Proving the ground-state spin of a linear bridge between formally t₂g⁴ and t₂g⁵ ions as the crystal field varies

The cluster has eight orbitals and 13 electrons, with model parameters in eV:
- ions A and B: orbitals xz, yz and xy at ε = −15.5, with xy raised by 0.5; U = 6, J = 1
- ligand L: orbitals x and y at ε = −8; U = 4, J = 0.8
Each atom has Σ εᵢnᵢ + U Σ nᵢ↑nᵢ↓, plus Kanamori's (U − 5J/2)nᵢnⱼ − 2J Sᵢ·Sⱼ + J(c†ᵢ↑c†ᵢ↓cⱼ↓cⱼ↑ + h.c.) for each pair of its orbitals. The hopping −t Σσ (c†ᵢσ cⱼσ + h.c.) has t = 0.7 for A(xz)–L(x), A(yz)–L(y), B(xz)–L(x) and B(yz)–L(y).

Let H(λ) be this Hamiltonian with λ eV added to the levels of A(xy) and B(xy). E(S) is the finite model's lowest energy with 13 electrons and total spin S. Which spin is lowest at each point of 1.5 ≤ λ ≤ 4?

Lower bounds are rounded down, intervals where the spin is proved are rounded inwards, and those that contain a crossing outwards. Percentages come from the printed intervals.

Values on a grid prove nothing in between, but each E is a minimum of functions linear in λ, and so is concave. It therefore lies above the chord through any two lower bounds, between their points, and below the straight line ⟨H(λ)⟩ of any one trial state, whose slope is that state's occupation of the raised orbitals. The lower bounds below come from verified Cholesky factorizations (the numbers of multiplets are 168 for S = 1/2 and 56 for S = 3/2; 0.08 s in all), and the lines from the lowest state at each point, rounded upwards.

λ | E(1/2) ≥ | line above E(1/2) | E(3/2) ≥ | line above E(3/2)
1.5 | −88.9072 | −91.9071 + 2.0001λ | −88.9920 | −91.9919 + 2.0001λ
2 | −87.9072 | −91.9071 + 2.0001λ | −87.9920 | −91.9919 + 2.0001λ
2.5 | −86.9072 | −91.9071 + 2.0001λ | −86.9920 | −91.9919 + 2.0001λ
2.7 | −86.5678 | −89.4619 + 1.072λ | −86.5920 | −91.9919 + 2.0001λ
4 | −85.1987 | −89.356 + 1.0394λ | −83.9920 | −91.9919 + 2.0001λ

Between λ = 2.7 and 4, the chord under E(1/2) minus the line −91.9919 + 2.0001λ above E(3/2) goes from 0.02383 to −1.2072, which gives S = 3/2 from 2.7 up to 2.7251. Between λ = 4 and 2.7, the chord under E(3/2) minus the line −89.356 + 1.0394λ above E(1/2) goes from 1.2064 to −0.04238, which gives S = 1/2 from 4 down to 2.745. The points were chosen one at a time, each near the middle of a long stretch that was still open. Using every interval's chords and the lines from its two ends, they decide this much:

point added | proved | share of the range left open
1.5 and 4 | S = 3/2 on (1.5, 1.66); S = 1/2 on (2.75, 4) | 44%
2 | S = 3/2 on (1.5, 2.13); S = 1/2 on (2.75, 4) | 25%
2.5 | S = 3/2 on (1.5, 2.59); S = 1/2 on (2.75, 4) | 6.4%
2.7 | S = 3/2 on (1.5, 2.7251); S = 1/2 on (2.7265, 4) | 0.056%

The quartet and the doublet cross somewhere in 2.7251 ≤ λ ≤ 2.7265. At λ = 2.7 their lines' slopes are 2.0001 and 1.072, so raising λ favours the doublet.